Band bottom of a rectangular array of dots and antidots with plane group pg

A particle in the infinite continuum has H = −∇²/(4π²) + V. The cell is spanned by perpendicular vectors of lengths 1 and 1.25. With centres in fractional coordinates, V = −0.6 in discs of radius 0.1 centred at (0.1, 0.6) and (0.9, 0.1); V = 0.6 in discs of radius 0.2 centred at (1/2, 0.4) and (1/2, 0.9); and V = 0 elsewhere. Bound its least energy E₀.

Bounds are rounded outwards (lower ones down, upper ones up), and each term in a sum's upper bound is rounded up. Percentage widths come from the printed numbers.

The discs fill f = 2×π×0.1²/1.25 ≈ 0.050265 and 2×π×0.2²/1.25 ≈ 0.201062 of the cell. So ⟨V⟩ ≈ 0.090478, its variance is σ² ≈ 0.08229, and −0.6 ≤ E₀ ≤ 0.0905. Wave vectors are listed in the reciprocal basis, so exp(2πi G·r) is periodic for integers G = (h, j), and |G|² = h² + 0.64j². The ground state is periodic, and every wave but the constant has kinetic energy t = |G|² ≥ 0.64. Temple's bound fails, since 0.64 − 0.6 doesn't exceed ⟨V⟩. Capping all those t at 0.64 lowers H to 0.64 + V minus 0.64 times the projector on the constant. So E is a lower bound if 0.64 + V − E is positive, with harmonic mean at least 0.64. At E = −0.0903 that mean is 1/(0.050265/0.1303 + 0.201062/1.3303 + 0.748673/0.7303) ≈ 0.64018.

The Fourier coefficients are V(G) = Σ V f F S, where F = 2J₁(x)/x at x = 2π|G| × radius, and S is the mean of exp(−2πi G·r) over the centres. Let w sum |V(G)|² over a set of equivalent G, so that by Parseval the w total σ². Among the first shells, it vanishes for (0, 1) and (0, 3). Off the constant, H ≥ t − 0.6, so by the Schur complement any E below 0.04 with Σ w/(t − 0.6 − E) ≤ ⟨V⟩ − E is a lower bound. Try E = −0.0005, with F and w calculated from unrounded values:

G | count | t | x | F | S | w | w/(t − 0.5995) ≤
(1, 0) | 2 | 1 | 0.63, 1.26 | 0.951, 0.815 | 0.809, −1 | 0.02955 | 0.07379
(1, 1) | 4 | 1.64 | 0.80, 1.61 | 0.921, 0.709 | 0.345 + 0.476i, 0 | 0.00107 | 0.00103
(0, 2) | 2 | 2.56 | 1.01, 2.01 | 0.879, 0.573 | 0.309 − 0.951i, 0.309 + 0.951i | 0.01689 | 0.00862
(1, 2) | 4 | 3.56 | 1.19, 2.37 | 0.834, 0.444 | 0.25 − 0.769i, −0.309 − 0.951i | 0.006073 | 0.00206
(2, 0) | 2 | 4 | 1.26, 2.51 | 0.815, 0.393 | 0.309, 1 | 0.00317 | 0.00094
(2, 1) | 4 | 4.64 | 1.35, 2.71 | 0.788, 0.325 | 0.559 + 0.769i, 0 | 0.00204 | 0.00051

The remaining 0.0235, or 29% of σ², has t ≥ 6.56 and adds at most 0.00395. The total, 0.09090, is under ⟨V⟩ − E ≥ 0.09097, so E₀ ≥ −0.0005, which beats −0.0903.

Now keep all waves below t = Λ, and write [g] for a function's matrix in them. Schur's bound subtracts ([V²] − [V]²)/(Λ − 0.6 − E) from [V]. Capping the kinetic energy at Λ replaces [V] by [1/(Λ + V − E)]⁻¹ − Λ + E, since a positive g is at least [1/g]⁻¹. Either way, E is a lower bound if t plus that matrix has no eigenvalue below E.

waves | Λ | Ritz (upper) | Schur | capped | width/(⟨V⟩ − E₀) | time
1 | 0.640 | 0.10 | −0.23 | −0.10 | 538% | 6 ms
9 | 2.56 | 0.062 | 0.038 | 0.043 | 51% | 6 ms
23 | 6.56 | 0.0548 | 0.0506 | 0.0509 | 10% | 8 ms
71 | 18.6 | 0.05362 | 0.05284 | 0.05286 | 2.0% | 19 ms
199 | 51.6 | 0.05335 | 0.05319 | 0.05320 | 0.40% | 0.1 s
603 | 153 | 0.053308 | 0.053279 | 0.053279 | 0.078% | 1.8 s

So 0.053279 ≤ E₀ ≤ 0.053308. From 71 waves on, the width falls about as Λ^−1.5. The Ritz state has kinetic energy 0.033, and 8.2% and 11% of its weight in the two sets of discs, which fill 5.0% and 20%.

Second-order perturbation theory has Σw/t ≈ 0.02955 + 0.00065 + 0.00660 + 0.00171 + 0.00079 + 0.00044, plus at most 0.00359. Its energy, in [0.0471, 0.0508], is provably too low.

At other strengths:

V scaled by | ⟨V⟩ | capped, one wave | E₀ from 199 waves
−1 | −0.0905 | −0.2518 | [−0.13498, −0.13481]
0.25 | 0.0226 | 0.0147 | [0.02010, 0.02012]
1 | 0.0905 | −0.0903 | [0.05320, 0.05335]
4 | 0.3619 | −1.8014 | [−0.1059, −0.1025]